The band edge of a layered potential

(a) A particle on the line has H = −d²/dx² + V (ħ²/2m = 1). V is periodic, and each period has layers of widths w = (1/4, 1/4, 1/4) and heights h = (0, 2, 3). Enclose the bottom E₀ of the spectrum.
(b) As in (a), with h = (0, 6, 3).

Bounds are rounded outwards (lower ones down, upper ones up), the free gap is rounded down, and the rank-one test's sum is rounded up. Percentages come from the rounded numbers as printed.

(a) The bottom belongs to a periodic function, and H ≥ V + W′ − W² for any W. The mean of V is μ = (1/2 + 3/4)/(3/4) = 5/3, an upper bound. With W′ = μ − V, W passes the interfaces at 0, 5/12, 1/3, 0 plus a constant, so centring it gives E₀ ≥ 5/3 − (5/24)² = 935/576 > 1.623263.

On one period −d²/dx² ≥ Δ(1 − |1⟩⟨1|), with Δ ≤ 4π²/(Σw)², the free gap, and |1⟩ the normalized constant. By Cauchy–Schwarz, H ≥ E if E < Δ and Σw/(h + Δ − E) ≤ Σw/Δ. Here 64π²/9 > 69 = Δ, and E = 1643/1000 passes the rank-one test: 250/67357 + 250/69357 + 250/70357 ≤ 0.01086942 ≤ 1/92. So E₀ ≥ 1643/1000 = 1.643.

For an upper bound let g be periodic with mean zero and g″ = V − μ, so that ∫Vg = −∫g′². At depth t in each layer, the first-order correction is
  g = 1/288 + t/4 − 5t²/6: ∫g′² = 7/1728, ∫g² = 1/12288
  g = 1/72 − t/6 + t²/6: ∫g′² = 7/1728, ∫g² = 13/552960
  g = −5/288 − t/12 + 2t²/3: ∫g′² = 7/1728, ∫g² = 11/184320
In all ∫g′² = 7/576, ∫g² = 91/552960 and ∫(V − μ)g² = −1/20736. So 1 + g gives E₀ ≤ 5/3 + (−7/576 − 1/20736)/(3/4 + 91/552960) < 1.650403.

So 1.643000 ≤ E₀ ≤ 1.650403, a gap of 45% of the depth below V's mean (0.0163). Numerically (uncertified) E₀ ≈ 1.6504012. On the same scale the lower bounds 1.623263 and 1.643000 miss it by 166% and 45%, and the upper bounds 1.666667 and 1.650403 by 100% and 0.011%.

(b) The mean of V is μ = (3/2 + 3/4)/(3/4) = 3, an upper bound. With W′ = μ − V, W passes the interfaces at 0, 3/4, 0, 0 plus a constant, so centring it gives E₀ ≥ 3 − (3/8)² = 183/64 > 2.85937.

Here 64π²/9 > 69 = Δ, and E = 291/100 passes the rank-one test: 25/6609 + 25/7209 + 25/6909 ≤ 0.01086908 ≤ 1/92. So E₀ ≥ 291/100 = 2.91.

At depth t in each layer, the first-order correction is
  g = 1/32 + t/4 − 3t²/2: ∫g′² = 1/64, ∫g² = 17/61440
  g = 3t²/2 − t/2: ∫g′² = 1/64, ∫g² = 17/61440
  g = t/4 − 1/32: ∫g′² = 1/64, ∫g² = 1/12288
In all ∫g′² = 3/64, ∫g² = 13/20480 and ∫(V − μ)g² = 0. So 1 + g gives E₀ ≤ 3 + (−3/64)/(3/4 + 13/20480) = 45159/15373 < 2.93756.

So 2.91000 ≤ E₀ ≤ 2.93756, a gap of 44% of the depth below V's mean (0.0625). Numerically (uncertified) E₀ ≈ 2.937537. On the same scale the lower bounds 2.85937 and 2.91000 miss it by 125% and 44%, and the upper bounds 3.00000 and 2.93756 by 100% and 0.037%.